Electron capture from Li²⁺ (n = 2) into Na¹⁰⁺ (n = 6)

An electron in ℝ³ has H = −½Δ − 11/r_A − 3/r_B in atomic units, with A and B fixed R apart. In ξ = (r_A+r_B)/R and η = (r_B−r_A)/R, the level 6gσ of NaLi¹³⁺ has axial angular momentum m = 0, one node in ξ and 4 nodes in η, and 7hσ has one more in η (the names are those of the united atom). How close do their energies E come for 9 ≤ R ≤ 15?

Bounds are rounded outwards (lower ones down, upper ones up). Percentages and the tables' bounds on the gap come from the printed numbers.

A's n = 6 parabolic state with n₁ = 1, n₂ = 4 has E ≈ −121/72 − 3/R − 81/(11R²) − 1026/(121R³), and B's n = 2 state with n₂ = 0 has E ≈ −9/8 − 11/R + 11/R² − 22/(3R³). To order 1/R these uncertified curves meet at 8/(5/9) = 14.4, and with all their terms at 11.5. Their combinations have 4 + 0 = 4 or 5 nodes in η.

With E = −2p²/R², 2r_Ar_B(H−E) is the sum of X = −∂(ξ²−1)∂ + p²(ξ²−1) − 14Rξ on ξ > 1 and Y = −∂(1−η²)∂ + p²(1−η²) − 8Rη on |η| < 1. Both levels use X's second eigenvalue α, with Y's fifth or sixth β. Those never coincide, so 6gσ and 7hσ can't cross. As α + β grows with p and vanishes at a level, the level is above a trial energy exactly when α + β > 0 there. On Laguerre and Legendre series, X and Y are diagonal plus a sum of squares. Dropping the squares beyond a cut gives exact floors under α and β, and zeroing the coefficients beyond it gives ceilings.
At R = 11.61 and p = 11.61, 6gσ has α ≤ −110.337 and β ≤ 110.327, so α + β ≤ −0.01, and 7hσ has α ≥ −110.338 and β ≥ 110.349, so α + β ≥ 0.011. In Y, 134.8(1−η²) − 92.88η crests at η = −0.34 with the value 150.8, 40.5 above 6gσ's β ≈ 110.3, so the electron has to tunnel from B to A.

At 11.61, cuts at N Laguerre and L Legendre terms give:
N | L | 6gσ | 7hσ | apart by at least | time
3 | 13 | [−2.90, −1.99] | [−2.09, −1.88] | overlap | 10 ms
3 | 15 | [−2.11, −1.99] | [−2.04, −1.97] | overlap | 20 ms
4 | 17 | [−2.012, −1.999] | [−2.001, −1.997] | overlap | 20 ms
4 | 19 | [−2.00084, −2.00017] | [−2.00019, −1.99965] | overlap | 20 ms
5 | 21 | [−2.000260, −2.000250] | [−1.999749, −1.999739] | 0.000501 | 20 ms
5 | 24 | [−2.000253, −2.000251] | [−1.999742, −1.999740] | 0.000509 | 20 ms

From 9 to 15 the two trade places. The last column has each one's probability (uncertified) of being on B's side of the crest in Y's potential.
R | 6gσ | 7hσ | gap ≤ | on B
9 | [−2.24, −2.23] | [−2.13, −2.12] | 0.12 | >0.99, 0.01
11.58 | [−2.0022, −2.0021] | [−2.0010, −2.0009] | 0.0013 | 0.95, 0.05
11.6 | [−2.00084, −2.00083] | [−2.00020, −2.00019] | 0.00065 | 0.79, 0.21
11.61 | [−2.0002516, −2.0002515] | [−1.9997405, −1.9997404] | 0.000512 | 0.50, 0.50
11.62 | [−1.99979, −1.99978] | [−1.99917, −1.99916] | 0.00063 | 0.21, 0.79
11.64 | [−1.9991, −1.9990] | [−1.9979, −1.9978] | 0.0013 | 0.04, 0.96
15 | [−1.92, −1.91] | [−1.82, −1.81] | 0.11 | <0.01, >0.99

A table says nothing between its rows, but the product RE falls as R grows, by the virial theorem. So on a stretch [x, y] the gap is at least (y × 7hσ's floor at y − x × 6gσ's ceiling at x)/y. For instance,
on [14.26, 15], (14.26×1.93 − 15×1.82)/15 ≥ 0.0147;
on [13.69, 14.26], (13.69×1.942 − 14.26×1.847)/14.26 ≥ 0.0173;
on [13.24, 13.69], (13.24×1.953 − 13.69×1.876)/13.69 ≥ 0.0128;
on [11.6104, 11.6118], (11.6104×2.00023 − 11.6118×1.99965)/11.6118 ≥ 0.000338;
on [11.6091, 11.6104], (11.6091×2.00029 − 11.6104×1.99972)/11.6104 ≥ 0.000346;
on [11.6077, 11.6091], (11.6077×2.00037 − 11.6091×1.99979)/11.6091 ≥ 0.000338;
on [9.2, 9.7], (9.2×2.21 − 9.7×2.081)/9.7 ≥ 0.0150;
on [9, 9.2], (9×2.23 − 9.2×2.11)/9.2 ≥ 0.0715.
65 stretches prove a gap of at least 0.000300, 105 stretches (2.5 s) prove 0.000470, and 190 stretches (3.8 s) prove 0.000503. So the least gap is in [0.000503, 0.000512], which fixes it to 1.8%; its top end is 0.046% of Li²⁺'s n = 2 binding energy.

The slopes of the two series differ by 8/R² − 36.7/R³ − 3.44/R⁴ = 0.0358 at R = 11.6. With that, Landau–Zener theory (no bound) gives even odds of capture in one passage at the radial speed π(0.000512)²/(2 ln 2 × 0.0358) = 1.7×10⁻⁵.